Temple and Schur bounds for Cu₄Cr as a fan of 3 triangles

Sites 1, 2, 3, 4 are Cu²⁺ (s = 1/2); site 5 is Cr³⁺ (s = 3/2). H = Σ J Sᵢ·Sⱼ over 7 bonds (model values, cm⁻¹):
J = 80 on 2–3
J = 60 on 1–2
J = 50 on 3–4
J = 10 on 1–5, 2–5, 3–5
J = 9 on 4–5
Bound E(S), the lowest energy of total spin S, and find the ground state's spin.

Bounds are rounded outwards (lower ones down, upper ones up), and the squared elements w and the terms of Schur's sum are rounded up. Errors and differences come from the printed numbers.

With S(…) summing spins, H is H₀ = 60 S(1,3)·S₂ + 10 S(1,2,3,4)·S₅ plus V = 20 S₂·S₃ + 50 S₃·S₄ − S₄·S₅. If S(1,3), S(1,2,3) and S(1,2,3,4) have spins a, b and c, H₀ has Kambe's levels ε = −30 a(a+1) + 30 b(b+1) − 5 c(c+1) + 5 S(S+1) − 41.25. Piece by piece,
  20 S₃·S(2,4) ≥ −20×(1/2)×(1 + 1) = −20
  30 S₃·S₄ ≥ −30×(1/2)×(1/2 + 1) = −22.5
  −S₄·S₅ ≥ −(1/2)×(3/2) = −0.75
Pairs in several pieces get their full J: 30 + 20 = 50 on 3–4. So V ≥ −20 − 22.5 − 0.75 = −43.25.

By Weyl, a sector's nth level is at least its nth ε − 43.25; ρ is this bound for n = 2. Its first Kambe state has ⟨H⟩ = η ≥ E, where each bond of V adds J × projection factors × the dot product of the groups it joins. V's squared elements w to other states follow from 6j symbols, and only nonzero ones are listed. Temple gives E ≥ η − Σw/(ρ − η) if η < ρ. The Schur complement gives E ≥ L if L < ρ and Σ w/(ε − 43.25 − L) ≤ η − L.

S = 1/2, 4 multiplets: (a, b, c) = (1, 1/2, 1) at ε = −85, (0, 1/2, 1) at −25, (1, 3/2, 2) at −15, (1, 3/2, 1) at 5.
  η = −85 + 20×(1/2)×(−1) + 50×(2/3)×(1/4) − 1×(1/2)×(−5/2) = −1025/12, between −85.417 and −85.416, and ρ = −68.25.
  To (0, 1/2, 1) at −25: w = (3×20 + 50)²×1/48 < 252.1
  To (1, 3/2, 1) at 5: w = 50²×1/18 < 138.9
  Temple: E ≥ −85.417 − 391/17.166 ≥ −108.20.
  Schur: L = −96.67 works, as 252.1/28.42 + 138.9/58.42 ≤ 8.871 + 2.378 = 11.249 ≤ 11.253.

S = 3/2, 6 multiplets: (a, b, c) = (1, 1/2, 1) at ε = −70, (1, 1/2, 0) at −60, (0, 1/2, 1) at −10, (0, 1/2, 0) at 0, …
  η = −70 + 20×(1/2)×(−1) + 50×(2/3)×(1/4) − 1×(1/2)×(−1) = −427/6, between −71.167 and −71.166, and ρ = −103.25.
  To (1, 1/2, 0) at −60: w = 15/16 = 0.9375
  To (0, 1/2, 1) at −10: w = (3×20 + 50)²×1/48 < 252.1
  To (1, 3/2, 1) at 20: w = 50²×1/18 < 138.9
  Temple fails, as η ≥ ρ.
  Schur: L = −103.29 works, as 0.9375/0.04 + 252.1/50.04 + 138.9/80.04 ≤ 23.438 + 5.038 + 1.736 = 30.212 ≤ 32.123.

S = 5/2, 4 multiplets: (a, b, c) = (1, 1/2, 1) at ε = −45, (0, 1/2, 1) at 15, (1, 3/2, 2) at 25, (1, 3/2, 1) at 45.
  η = −45 + 20×(1/2)×(−1) + 50×(2/3)×(1/4) − 1×(1/2)×(3/2) = −569/12, between −47.417 and −47.416, and ρ = −28.25.
  To (0, 1/2, 1) at 15: w = (3×20 + 50)²×1/48 < 252.1
  To (1, 3/2, 1) at 45: w = 50²×1/18 < 138.9
  Temple: E ≥ −47.417 − 391/19.166 ≥ −67.82.
  Schur: L = −58.17 works, as 252.1/29.92 + 138.9/59.92 ≤ 8.426 + 2.319 = 10.745 ≤ 10.753.

Diagonalization certifies −92.689 ≤ E(1/2) ≤ −92.688. Errors from that upper end, relative to η − E ≈ −85.416 + 92.688 = 7.272, with Schur and Ritz keeping the lowest Kambe states exactly:
  Weyl: ≥ −128.25 (489%)
  Temple: ≥ −108.20 (213%)
  1 state: ≥ −96.67 (55%), ≤ −85.416 (100%)
  2 states: ≥ −94.34 (23%), ≤ −89.26 (47%)
  3 states: ≥ −94.34 (23%), ≤ −89.26 (47%)
Second-order perturbation theory, −85.416 − 252.1/60 − 138.9/90 ≈ −91.16, is too high by 21% of η − E.

For other spins Weyl gives E(7/2) ≥ 16.75 from (1, 3/2, 2). That leaves S = 1/2 and 3/2 open. With every sector diagonalized, E(3/2) ≤ −96.787 and any other spin has E ≥ −92.689, so 3/2 is lowest, by at least 4.098 cm⁻¹.